Heat-bath dynamics of sequences of 4 letters with forbidden neighbours

Each site of an infinite chain holds one of a, b, c, d. There may be no string ad, bb, ca, cc, cd or da. All allowed configurations have equal weight. At rate 1 each site is redrawn given all the others. Bound the generator's gap Δ in equilibrium.

All bounds are rounded outwards (lower ones down, upper ones up). The percentage width comes from the printed bounds.

Minus the generator is H = Σhᵢ, with projectors hᵢ = 1 − (conditional average over site i). In each context, with a dot for that site, the odds of a:b:c:d are
1:1:0:0 in a·a a·c
1:0:1:0 in a·b
1:0:1:1 in b·b
1:0:0:1 in b·c
0:0:1:1 in d·b
0:1:0:1 in d·c d·d
Elsewhere its value is forced.
The moves connect all fillings of 4 or more sites, so only constants are invariant.

H² is H plus anticommutators, and only nearby ones can be negative. They obey {hᵢ,hⱼ} ≥ −c(hᵢ + hⱼ), with c the largest canonical correlation below 1 between the two sites, given the rest. The leading cases, one for each nonzero value:
context | joint weights | c²
a··a | [[1,1,0,0], [1,0,0,0], [0,1,0,0], [0,0,0,0]] | 1/2
a··b | [[1,0,1,0], [1,0,1,1], [0,0,0,0], [0,0,0,0]] | 1/6
a··c | [[1,1,0,0], [1,0,0,1], [0,1,0,0], [0,0,0,0]] | 16x² − 12x + 1 = 0, x = (3 + √5)/8
b··a | [[1,1,0,0], [0,0,0,0], [0,1,0,0], [0,1,0,0]] | 1/3
So c ≤ 0.81: H² ≥ (1 − 2c)H has coefficient −0.62 and fails.

The transfer matrix on a, b, c, d is [[1,1,1,0], [1,0,1,1], [0,1,0,0], [0,1,1,1]]. From (x + 1)(x − 1)(x² − 2x − 1) = 0 its top eigenvalue is 1 + √2, with left vector (1, 1.414, 1.414, 1) and right (1, 1, 0.4142, 1). Unrounded, these give P(aa) = 0.104, P(ab) = 0.104, P(ac) = 0.0429, P(ba) = 0.146, P(bc) = 0.0607, P(bd) = 0.146, P(cb) = 0.146, P(db) = 0.104, P(dc) = 0.0429, P(dd) = 0.104, which add up to 1 before rounding.

Upper bounds. A test function Σₓe^(ikx)uₓ gives Δ ≤ f/S, its Dirichlet form over its variance, per site. Below, [w] is 1 where the string w occurs and 0 elsewhere. For u = [b] at k = π, f sums probability × rate × |change|² over one direction of each move that contributes: a(b→a)a 0.0429 × 1/2 × 1; a(b→a)c 0.0178 × 1/2 × 1; d(d→b)c 0.0178 × 1/2 × 1; d(d→b)d 0.0429 × 1/2 × 1. S is the Fourier sum of the covariances at all distances, and both come from unrounded values. The best few distinct bounds from each length of string, with k the best multiple of π/2 or π/3 for each u:
u | mean | covariance at distance 0, 1, … | k | S | f | Δ ≤
[b] | 0.354 | 0.229, −0.125, 0.0570 | π | 0.677 | 0.0607 | 0.0897
[a] − [b] | −0.104 | 0.593, −0.157, 0.111 | π | 1.244 | 0.2261 | 0.182
[a] − [d] | 0 | 0.500, 0.207, 0.0858 | 0 | 1.21 | 0.275 | 0.228
[b] − [c] | 0.207 | 0.457, −0.250, 0.114 | π | 1.35 | 0.144 | 0.107
[ba] | 0.146 | 0.125, −0.0214, 0.00368 | π | 0.1768 | 0.07445 | 0.422
[cb] | 0.146 | 0.125, −0.0214, 0.00368 | π | 0.1768 | 0.08333 | 0.472
Optimizing u on 2, 3, 4, 5 sites (6, 14, 34, 82 parameters, 0.07 s) gives Δ ≤ 0.0751, 0.0540, 0.0495, 0.0482 at k = π.

Lower bounds. Let εₘ be the least nonzero level of m consecutive terms with the worst fixed boundary. Terms more than 1 apart commute, so their products are ≥ 0, and ‖h‖ ≤ 1. Squaring the block and adding its translates, as Knabe did, then gives Δ ≥ (mεₘ − 1)/(m − 1), which no length below makes positive. A semidefinite program also finds a γ for which H² − γH splits into positive m-term pieces and positive distant products, so Δ ≥ γ.
m | largest matrix | εₘ ≥ | that boundary | unknowns in the program | γ | seconds
2 | 5 | 0.1909 | a…c | 10 | fails (≈ −0.37) | 0.03
3 | 13 | 0.0810 | b…a | 86 | fails (≈ −0.13) | 0.06
4 | 29 | 0.0240 | a…d | 596 | fails (≈ −0.026) | 0.3
5 | 71 | 0.0339 | a…d | 3828 | 0.0363 | 10
6 | 169 | 0.0417 | a…d | – | not run | 0.1

So 0.0363 ≤ Δ ≤ 0.0482, a width of 25% of the upper bound.